Six s and d bosons between the U(5) and SU(3) limits: the lowest L = 0 level

In the interacting boson model of a nucleus, six bosons occupy one s and five d states. With n_d the number of d bosons, d̃_m = (−1)^m d_(−m) and T_k = [d† × d̃] coupled to rank k,
H = 12 n_d − Q·Q + 5 T₃·T₃, Q = d†s + s†d̃ − (√7/2) T₂,
in units of the quadrupole strength. Bound E, the lowest energy with angular momentum L = 0.

After allowing for any numerical error, bounds are rounded outwards (lower ones down, upper ones up), and gaps come from the printed numbers. In the pair matrices, diagonal elements are rounded down, and the others away from zero.

Q is a generator of SU(3), and Q·Q = C/2 − 3L(L + 1)/8, with the Casimir C = λ² + μ² + λμ + 3λ + 3μ. Also T₃·T₃ = τ(τ + 3)/2 − L(L + 1)/10, with τ the d bosons' seniority. So at L = 0, H = f − 0.5 C, with f = 12 n_d + 2.5 τ(τ + 3), and E is at least the sum of the parts' minima. This L allows τ = 0, 3, 6 with n_d = τ, τ + 2, …, and f is least at n_d = 0, τ = 0. With C ≤ 12·15 (at λ = 12, μ = 0), E ≥ 0 − 90 ≥ −90.00.

H is also a sum over 15 pairs, once one-body terms are shared among 5 partners. On the pair states (s², d²) of spin 0, (sd, d²) of spin 2 and d² of spin 4, the pair Hamiltonian, rounded so that its lowest eigenvalues can only fall, is [−2, −4.4722; −4.4722, −11], [0.25, 3.7417; 3.7417, 15.25] and 6.5, with lowest eigenvalues ≥ −12.8444, −0.6316 and 6.5. So E ≥ 15·(−12.8444) ≥ −192.67. Fixing ⟨L·L⟩ = 0 gives −83.09. That optimum is no state, since its unrounded moments give ⟨|d†s − s†d̃|²⟩ ≈ −31 and ⟨T₃·T₃⟩ ≈ −6.6.

Squares of one-body operators can't be negative, so they can be subtracted from H first, as can any multiple of L·L, which vanishes in this sector. The best choice, rounded, is O₁†·O₁ + 3.5 T₃·T₃ + 0.69 L·L, with O₁ = −0.4 d†s + 0.8 s†d̃ + 0.1 (√7/2) T₂. The pair matrices become [−2.32, −3.0411; −3.0411, 3.166], [−2.6495, 3.6669; 3.6669, 9.9185] and −3.609, with lowest eigenvalues ≥ −3.6725, −3.6412 and −3.609. So E ≥ 15·(−3.6725) ≥ −55.09. Unrounded, the bound is −54.84. Reoptimized, it falls to −56.49 without the squares of rank 2 and −57.73 without T₃·T₃, while any other one kind can be left out to these digits.

The lowest L = 0 states of the three symmetry limits, and diagonalization (48 states), give upper bounds. The relaxations' moments are uncertified.
source | bound on E | ⟨n_d⟩ | ⟨n_d²⟩ | ⟨Q·Q⟩ | ⟨T₃·T₃⟩
U(5) vibrator | ≤ −29.99 | 0 | 0 | 30.00 | 0
O(6) γ-soft rotor | ≤ −42.85 | 2.14 | 6.43 | 68.57 | 0.00
SU(3) rotor | ≤ −30.20 | 3.64 | 14.81 | 90.00 | 3.23
diagonalization | ≤ −50.31 | 1.63 | 4.60 | 72.03 | 0.42
with squares (30 ms) | ≥ −54.84 | 2.09 | 7.02 | 79.93 | 0.00
pairs and L·L (20 ms) | ≥ −83.09 | 3.28 | 19.67 | 89.64 | −6.56
So −54.84 ≤ E ≤ −50.31, with the lower bound from the unrounded squares, which aren't printed. Relative to the quadrupole energy 72.03, the gaps are 55% for the separate Casimirs, 46% for pairs with ⟨L·L⟩ fixed and 6.3% with squares.

Two lower bounds and the upper bound, for even L up to 8:
L | Casimirs | with squares | E ≤
0 | −90.00 | −54.84 | −50.31
2 | −68.75 | −50.48 | −38.45
4 | −43.50 | −38.62 | −20.18
6 | −14.25 | −17.70 | 3.29
8 | 19.00 | 11.01 | 31.09
E(2) − E(0) lies between −0.17 and 16.39, so these bounds don't order the two.